A particle in a polyiamond of 23 triangles

·· ·· ·· ▼A ▲B ▼C ··
▼D ▲E ▼F ▲G ▼H ▲I ▼J
▲K ▼L ▲M ▼N ▲O ▼P ··
▼Q ▲R ▼S ▲T ▼U ▲V ▼W

These equilateral triangles of side 1 are joined along their common edges. Bound the lowest eigenvalue λ₁ of the continuum −∇² with hard walls. Which corners limit the accuracy?

Bounds are rounded outwards (lower ones down, upper ones up), and the tabulated levels μ are rounded down. Gaps come from the printed bounds.

The area is 23√3/4, so Faber–Krahn gives λ₁ ≥ 1.824. Along the three lattice directions, chord lengths ℓ are at most (4, 4, 3) in G, H and S; (4, 3, 3) in E, F, I, M, N, T and U; (3, 3, 3) in L, O and P. Each chord costs at least π²/ℓ², |∇ψ|² is 2/3 of the three squared derivatives' sum, and no triangle, listed or not, has a smaller Σ1/ℓ² than the first, so λ₁ ≥ (2π²/3)(1/16 + 1/16 + 1/9) ≥ 1.553.

Crouzeix–Raviart functions are linear on each triangle and match only at edge midpoints. Their lowest level μ obeys μu = 16u − 4s, where s sums u over the other edges of an edge's two triangles. By Collatz–Wielandt, the largest s/u for any positive u on the 26 inner edges bounds μ from below:

edge | u | s | s/u ≤
AB | 20 | 20 + 48 = 68 | 3.400
BC | 20 | 20 + 48 = 68 | 3.400
BH | 48 | 20 + 20 + 72 + 54 = 166 | 3.459
DE | 27 | 40 + 53 = 93 | 3.445
EF | 40 | 27 + 53 + 58 = 138 | 3.450
EL | 53 | 27 + 40 + 42 + 75 = 184 | 3.472
FG | 58 | 40 + 72 + 89 = 201 | 3.466
GH | 72 | 48 + 58 + 89 + 54 = 249 | 3.459
GN | 89 | 58 + 72 + 93 + 86 = 309 | 3.472
HI | 54 | 48 + 72 + 27 + 39 = 186 | 3.445
IJ | 27 | 54 + 39 = 93 | 3.445
IP | 39 | 54 + 27 + 54 = 135 | 3.462
KL | 42 | 53 + 17 + 75 = 145 | 3.453
KQ | 17 | 42 + 16 = 58 | 3.412
LM | 75 | 53 + 42 + 93 + 72 = 260 | 3.467
MN | 93 | 89 + 75 + 72 + 86 = 322 | 3.463
MS | 72 | 75 + 93 + 38 + 44 = 250 | 3.473
NO | 86 | 89 + 93 + 54 + 62 = 298 | 3.466
OP | 54 | 39 + 86 + 62 = 187 | 3.463
OU | 62 | 86 + 54 + 40 + 33 = 213 | 3.436
QR | 16 | 17 + 38 = 55 | 3.438
RS | 38 | 72 + 16 + 44 = 132 | 3.474
ST | 44 | 72 + 38 + 40 = 150 | 3.410
TU | 40 | 62 + 44 + 33 = 139 | 3.475
UV | 33 | 62 + 40 + 10 = 112 | 3.394
VW | 10 | 33 | 3.300

So μ ≥ 16 − 4×139/40 = 21/10, from TU. Liu's bound 1/λ₁ ≤ 1/μ + (0.1893h)² allows for what such functions miss on triangles of side h. With h = 1 it gives λ₁ ≥ 1.953. From above, take a continuous piecewise linear ψ with these values on the lattice with h = 1/2, where dots lie on the wall:

             ·   ·   ·   ·   ·
               ·   1   1   ·
 ·   ·   ·   ·   ·   3   ·   ·   ·
   ·   3   7   9   9   6   2   ·
     ·   9  14  15  12   6   ·
   ·   7  14  17  15   8   ·
 ·   4  10  14  14   9   ·   ·   ·
   ·   4   7   8   7   3   1   ·
     ·   ·   ·   ·   ·   ·   ·

With Σψ² = 2553 and Σψψ′ = 6450 over neighbouring pairs, λ₁ ≤ 32(7659 − 6450)/(7659 + 6450) ≤ 2.743. On finer meshes, the same two methods give:

h | edges | μ | lower | upper | gap/upper | time
1/2 | 121 | 2.387 | 2.337 | 2.732 | 14% | 8 ms
1/4 | 518 | 2.4706 | 2.457 | 2.594 | 5.3% | 10 ms
1/8 | 2140 | 2.502 | 2.498 | 2.549 | 2.0% | 30 ms
1/16 | 8696 | 2.5149 | 2.514 | 2.534 | 0.79% | 0.3 s (also bounding λ₂ to λ₅)

The finest mesh also proves λ₂ ≥ ρ = 5.4. For a normalized trial state u of energy Λ < ρ and a field σ with div σ = −Λu, let η² = ∫|σ − ∇u|². Lehmann–Goerisch gives 1/λ₁ ≤ 1/Λ + ρη²/(Λ²(ρ − Λ)).

degree | triangles | η² | lower | upper Λ | gap/upper | time
2 | 92 | 0.034 | 2.485 | 2.548 | 2.5% | 10 ms
4 | 92 | 0.00858 | 2.512 | 2.52902 | 0.67% | 20 ms
2 | 180, graded | 0.00505 | 2.5187 | 2.5282 | 0.38% | 10 ms
4 | 268, graded | 4.1×10⁻⁵ | 2.523637 | 2.523714 | 0.0031% | 30 ms

At a corner of angle θ, ψ grows as r to the power 180°/θ. With degree 4 and no grading, the small triangles that touch singular corners hold these shares of η²:

corner shared by | angle | exponent | share
ABFGH | 300° | 3/5 | 39.3%
OPUVW | 300° | 3/5 | 35.1%
BCHIJ | 300° | 3/5 | 18.0%
DEKL | 240° | 3/4 | 7.1%
the other three together | – | – | 0.1%

The rest of the mesh holds 0.4%.